Positive operators on two qubits: is (A + B)² ≥ A²?

X, Y, Z are Pauli matrices, and a string is a product of them. Show that A and B are nonnegative, and decide whether (A + B)² ≥ A², as it would be for numbers.
  (a) A = 9 − 2X₁X₂ − 3Z₁X₂ + 4Y₁Y₂; B = 8 − 4X₂ + 4Z₁X₂
  (b) A = 4 − X₁X₂ + 2Z₁X₂ + Y₁Y₂; B = 4 − 2X₂ − Z₁X₂
  (c) A = 6 − X₁X₂ − 2Z₁X₂ − 3Y₁Y₂; B = 5 + X₂ + 4Z₁X₂
  (d) A = 6 − X₁X₂ + Z₁X₂ + 4Y₁Y₂; B = 2 + X₂ + Z₁X₂

Bounds are rounded outwards (lower ones down, upper ones up).

(a) A sum Σ aP of mutually anticommuting strings squares to Σ a², so it is at least −√(Σ a²). Splitting the terms into such groups,
  −2X₁X₂ − 3Z₁X₂ ≥ −√(4 + 9) = −√13
  4Y₁Y₂ ≥ −4
and A ≥ 5 − √13 ≥ 1.39. Likewise
  −4X₂ + 4Z₁X₂ ≥ −8 (term by term)
and B ≥ 0. If A and B commuted, that would settle it. But AB − BA = 16iY₁ + 32iY₁Z₂.

Anticommuting pairs drop out of the symmetric product: AB + BA = 120 + 16X₁ − 32X₁X₂ + 24Z₁ + 24Z₁X₂ + 32X₁Z₂ + 64Y₁Y₂ − 72X₂, and B² = 96 − 32Z₁ − 64X₂ + 64Z₁X₂. The question is whether M = (A + B)² − A² = AB + BA + B² = 216 + 8H is nonnegative, where H = 2X₁ − 4X₁X₂ − Z₁ + 11Z₁X₂ + 4X₁Z₂ + 8Y₁Y₂ − 17X₂.

Take the state (unnormalized, with Z = 1 on ↑):
  |↑↑⟩ + 4|↓↑⟩ + 4|↓↓⟩ on sites 1 and 2, with ⟨X₁⟩ = ⟨X₁X₂⟩ = ⟨X₁Z₂⟩ = 8/33, ⟨Z₁⟩ = −31/33, ⟨X₂⟩ = 32/33, ⟨Y₁Y₂⟩ = −8/33, ⟨Z₁X₂⟩ = −32/33
This gives ⟨H⟩ = 2·(8/33) − 4·(8/33) + 31/33 + 11·(−32/33) + 4·(8/33) + 8·(−8/33) − 17·(32/33) = −83/3 ≤ −27.6666. Then ⟨M⟩ = 216 + 8·(−83/3) = −16/3 ≤ −5.3333, so the inequality is false. M's least eigenvalue (uncertified) is about −6.036.

(b) Grouping the terms,
  −X₁X₂ + 2Z₁X₂ ≥ −√(1 + 4) = −√5
  Y₁Y₂ ≥ −1
and A ≥ 3 − √5 ≥ 0.76. Likewise
  −2X₂ − Z₁X₂ ≥ −3 (term by term)
and B ≥ 1. But AB − BA = −2iY₁ + 4iY₁Z₂.

Now AB + BA = 28 + 4X₁ − 8X₁X₂ − 8Z₁ + 8Z₁X₂ − 2X₁Z₂ + 8Y₁Y₂ − 16X₂, and B² = 21 + 4Z₁ − 16X₂ − 8Z₁X₂. The question is whether M = AB + BA + B² = 49 + 2H is nonnegative, where H = 2X₁ − 4X₁X₂ − 2Z₁ − X₁Z₂ + 4Y₁Y₂ − 16X₂.

Grouping again,
  −2Z₁ − 4X₁X₂ − X₁Z₂ ≥ −√(4 + 16 + 1) = −√21
  −16X₂ + 4Y₁Y₂ ≥ −√(256 + 16) = −4√17
  2X₁ ≥ −2
So M ≥ 45 − 8√17 − 2√21 ≥ 2.850, and here the inequality holds. M's least eigenvalue is about 10.564.

(c) Grouping the terms,
  −X₁X₂ − 2Z₁X₂ ≥ −√(1 + 4) = −√5
  −3Y₁Y₂ ≥ −3
and A ≥ 3 − √5 ≥ 0.76. Likewise
  X₂ + 4Z₁X₂ ≥ −5 (term by term)
and B ≥ 0. But AB − BA = 8iY₁ + 6iY₁Z₂.

Now AB + BA = 44 − 2X₁ − 10X₁X₂ − 4Z₁ + 28Z₁X₂ − 24X₁Z₂ − 30Y₁Y₂ + 12X₂, and B² = 42 + 8Z₁ + 10X₂ + 40Z₁X₂. The question is whether M = AB + BA + B² = 86 + 2H is nonnegative, where H = −X₁ − 5X₁X₂ + 2Z₁ + 34Z₁X₂ − 12X₁Z₂ − 15Y₁Y₂ + 11X₂.

Take the state:
  7|↑↑⟩ − 7|↑↓⟩ − 2|↓↑⟩ − |↓↓⟩ on sites 1 and 2, with ⟨X₁⟩ = −14/103, ⟨Z₁⟩ = 93/103, ⟨X₂⟩ = −94/103, ⟨X₁X₂⟩ = 14/103, ⟨X₁Z₂⟩ = −42/103, ⟨Y₁Y₂⟩ = 42/103, ⟨Z₁X₂⟩ = −102/103
This gives ⟨H⟩ = 14/103 − 5·(14/103) + 2·(93/103) + 34·(−102/103) − 12·(−42/103) − 15·(42/103) + 11·(−94/103) = −4498/103 ≤ −43.6699. Then ⟨M⟩ = 86 + 2·(−4498/103) = −138/103 ≤ −1.3398, so the inequality is false. M's least eigenvalue is about −1.628.

(d) Grouping the terms,
  −X₁X₂ + Z₁X₂ ≥ −√(1 + 1) = −√2
  4Y₁Y₂ ≥ −4
and A ≥ 2 − √2 ≥ 0.58. Likewise
  X₂ + Z₁X₂ ≥ −2 (term by term)
and B ≥ 0. But AB − BA = 2iY₁ − 8iY₁Z₂.

Now AB + BA = 26 − 2X₁ − 4X₁X₂ + 2Z₁ + 16Z₁X₂ + 8X₁Z₂ + 16Y₁Y₂ + 12X₂, and B² = 6 + 2Z₁ + 4X₂ + 4Z₁X₂. The question is whether M = AB + BA + B² = 32 + 2H is nonnegative, where H = −X₁ − 2X₁X₂ + 2Z₁ + 10Z₁X₂ + 4X₁Z₂ + 8Y₁Y₂ + 8X₂.

Take the state:
  7|↑↑⟩ − 6|↑↓⟩ + |↓↑⟩ + 3|↓↓⟩ on sites 1 and 2, with ⟨X₁⟩ = −22/95, ⟨Z₁⟩ = 15/19, ⟨X₂⟩ = −78/95, ⟨X₁X₂⟩ = 6/19, ⟨X₁Z₂⟩ = 10/19, ⟨Y₁Y₂⟩ = −54/95, ⟨Z₁X₂⟩ = −18/19
This gives ⟨H⟩ = 22/95 − 2·(6/19) + 2·(15/19) + 10·(−18/19) + 4·(10/19) + 8·(−54/95) + 8·(−78/95) = −1644/95 ≤ −17.3052. Then ⟨M⟩ = 32 + 2·(−1644/95) = −248/95 ≤ −2.6105, so the inequality is false. M's least eigenvalue is about −2.692.